The mixture A₅B₂ in a one-dimensional trap, with contact forces

Five bosons A of mass 1 and two bosons B of mass 2 move in ℝ, each with p²/2m + ½mx² (ħ = ω = 1). A pair at distance r has V = 0.2δ(r) for AA, V = −0.1δ(r) for AB and V = 0.2δ(r) for BB. E is the ground-state energy.

Bounds, including those on the pairs' levels, are rounded outwards (lower ones down, upper ones up). The gap and percentages come from the printed numbers.

The total mass is 5 + 4 = 9. Post's identity makes H − 1/2 a sum of pair terms ½wp² + ½kr² + V, with k = mm′/9 and w = (m + m′)²/(9mm′). For gδ(r) the lowest level is η√(wk), where 2Γ(¾ − η/2)/Γ(¼ − η/2) = −γ and γ = g/(w³k)^¼.
pair | number | k | w | √(wk) | γ | η | level ≥
AA | 10 | 1/9 | 4/9 | 0.22222 | 0.6364 | 0.78303 | 0.1740
AB | 10 | 2/9 | 1/2 | 0.33333 | −0.24495 | 0.34773 | 0.1159
BB | 1 | 4/9 | 4/9 | 0.4444 | 0.4500 | 0.7140 | 0.3173
So E ≥ 0.5 + 10 × 0.1740 + 10 × 0.1159 + 0.3173 = 3.7163.

The internal kinetic energy of A₅ and B₂ can be reshared, since any normalized mix of pᵢ − P/N, pⱼ − P′/N′ and two species' relative momentum is conjugate to r, with P and P′ their total momenta. A share s from N bosons of total mass M gives like pairs w = 4s/M, and n unlike pairs √w = Σ√(s(N − 1)²/Mn) + √((M + M′)²/9MM′n). A gives 0.44 (was 5/9) to AA and 0.56 (was 4/9) to AB; B gives 0.68 (was 5/9) to AB and 0.32 (was 4/9) to BB (10 ms to optimize).
pair | w, rounded down | √(wk) | γ | η | level ≥
AA | 0.44 × 4/5 ≥ 0.35200 | 0.19777 | 0.75803 | 0.82306 | 0.1627
AB | [√(0.56 × 8/25) + √(0.68 × 1/40) + √(9/200)]² ≥ 0.58650 | 0.3610 | −0.2173 | 0.3664 | 0.1322
BB | 0.32 × 1 ≥ 0.32000 | 0.37712 | 0.57572 | 0.76164 | 0.2872
Now E ≥ 0.5 + 10 × 0.1627 + 10 × 0.1322 + 0.2872 = 3.7362.

From above take exp(−½Σar²), with a = 0.077 for AA, 0.25 for AB and 0.34 for BB. A pair has ⟨r²⟩ = (1/2)R and ⟨δ⟩ = 1/√(πR), where R is its resistance in a network of conductances a. Modes within A have stiffness 5 × 0.077 + 2 × 0.25 = 0.885 and within B have stiffness 5 × 0.25 + 2 × 0.34 = 1.93. Energies are rounded up.
pair | R | (1/4)a(1/m + 1/m′) | (1/4)kR | ⟨V⟩ | all such pairs
AA | 2/0.885 ≈ 2.2599 | 0.03850 | 0.06278 | 0.07507 | 1.76350
AB | (4/5)/0.885 + (1/2)/1.93 + 1/2.500 ≈ 1.563 | 0.09375 | 0.08684 | −0.04512 | 1.35470
BB | 2/1.93 ≈ 1.0363 | 0.08500 | 0.11515 | 0.11085 | 0.31100
With the centre of mass, E ≤ 3.9292.

So 3.7362 ≤ E ≤ 3.9292. The gap 0.1930 is 15% of the trial state's Σ|⟨V⟩| = 1.31, and resharing closed 9% of Post's. Gaussians of the unrounded widths overshoot the reshared levels by totals of 0.1409 for AA, 0.0333 for AB and 0.0160 for BB, leaving 0.0028 for the trial state's extra kinetic energy and rounding. Repulsion wins, as E is above the free 3.5.

Changing only AB gives:
V for AB | A's share to AB | Post | reshared | upper
0.1δ(r) | 0.44 | 4.642 | 4.643 | 4.799
−0.05δ(r) | 0.52 | 3.981 | 3.990 | 4.153
−0.2δ(r) | 0.63 | 3.103 | 3.177 | 3.469